Bounds on the spin states of a dimer of face-sharing t₂g ions with 10 electrons

The cluster has six orbitals and 10 electrons, with model parameters in eV:
- ion A: orbitals a, e and e′ at ε = 0; U = 5, J = 0.8
- ion B: orbitals a, e and e′ at ε = −0.5; U = 5, J = 0.8
Each atom has Σ εᵢnᵢ + U Σ nᵢ↑nᵢ↓, plus Kanamori's (U − 5J/2)nᵢnⱼ − 2J Sᵢ·Sⱼ + J(c†ᵢ↑c†ᵢ↓cⱼ↓cⱼ↑ + h.c.) for each pair of its orbitals. The hopping −t Σσ (c†ᵢσ cⱼσ + h.c.) has t = 0.2 for A(a)–B(a); t = −0.05 for A(e)–B(e) and A(e′)–B(e′).

E(S) is this finite model's lowest energy with total spin S, measured from 65.5 eV, the rounded minimum without hopping. Which spin is lowest, and how much of the Hilbert space does a proof need?

Bounds are rounded outwards (lower ones down, upper ones up, after a tiny safety margin that can shift even round values). Differences and percentages come from the printed numbers.

Write n(s) for an atom with n electrons and spin s. The atomic multiplets used below are
- A: 4(1) at 19.6; 4(0) at 21.2 and 23.6; 5(1/2) at 34; 6(0) at 51
- B: 4(1) at 17.6; 4(0) at 19.2 and 21.6; 5(1/2) at 31.5; 6(0) at 48

Sort the states of spin S into classes by the multiplet on each atom. If a state's parts have lengths xₖ, then ⟨H⟩ ≥ Σ fₖxₖ² − 2Σ τₖₗxₖxₗ, where fₖ is class k's atomic energy and τₖₗ, for l < k, is the norm of the hopping between two classes. So this comparison matrix's lowest eigenvalue bounds E(S) from below. H also conserves the parity of the electron count in each of {A(a), B(a)}, {A(e), B(e)} and {A(e′), B(e′)}, so each parity sector can have its own matrix, and E(S) is at least the least of their bounds. Numerically a lowest state lies in (even, even, even) for S = 0 and (odd, even, odd) for S = 1. There the matrix has five classes for S = 0 and three classes for S = 1.

class | A B | f | τ to earlier rows, S = 0 | τ to earlier rows, S = 1 | x² at the bound, S = 0 | true weight
1 | 5(1/2) 5(1/2) | 0 | – | – | 0.993 | 0.993
2 | 4(1) 6(0) | 2.1 | no such state | 0.206 to 1 | – | –
3 | 6(0) 4(1) | 3.1 | no such state | 0.206 to 1 | – | –
4 | 4(0) 6(0) | 3.7 | 0.235 to 1 | no such state | 0.004 | 0.004
5 | 6(0) 4(0) | 4.7 | 0.235 to 1 | no such state | 0.002 | 0.002
6 | 4(0) 6(0) | 6.1 | 0.173 to 1 | no such state | 0.0008 | 0.0007
7 | 6(0) 4(0) | 7.1 | 0.173 to 1 | no such state | 0.0006 | 0.0005

With their entries unrounded, the matrices' lowest eigenvalues are at least −0.03544 and −0.03349. Next, keep all states below a cut in f. Alone they give an upper bound. Keeping their coupling to the rest, whose own block is replaced by floors from its comparison matrix, gives a lower bound. For S = 0 the cuts keep 9, 9 and 19 of 21 states. The last row is a verified diagonalization, and the others took 0.05 s in all.

method | E(0) | E(1)
classes by charge alone | ≥ −0.0383 | ≥ −0.0335
classes by multiplet | ≥ −0.0355 | ≥ −0.0335
classes by multiplet and parity | ≥ −0.0355 | ≥ −0.0335
cut at 1 eV | [−0.0338, 0.0001] | [−0.0252, 0.0001]
cut at 3 eV | [−0.0338, 0.0001] | [−0.0252, −0.0200]
cut at 6 eV | [−0.0338, −0.0263] | [−0.0252, −0.0251]
all states | [−0.03373, −0.03372] | [−0.02520, −0.02519]

For S = 0 the multiplet bound in the sector shown misses the last row's upper end by 0.00172 eV, or 5.1% of |E(0)|, which measures the gain from hopping. Making the true state's couplings between classes all negative changes nothing, so the slack comes from its parts not attaining the norms and floors. The ground state is a singlet, and the triplet is 8.52 to 8.54 meV higher. Given its upper bound, the rows down to classes by charge alone already exclude the other spin shown.

With every hopping scaled, the bound by multiplet and parity and a numerical eigenvector give these brackets.

factor | E(0) | E(1) | width/|E(0)|
0.25 | [−0.00224, −0.00212] | [−0.00212, −0.00159] | –
0.5 | [−0.00892, −0.00847] | [−0.0085, −0.0063] | 5.3%
1.5 | [−0.0790, −0.0751] | [−0.075, −0.055] | 5.2%
2 | [−0.1386, −0.1320] | [−0.129, −0.097] | 5.0%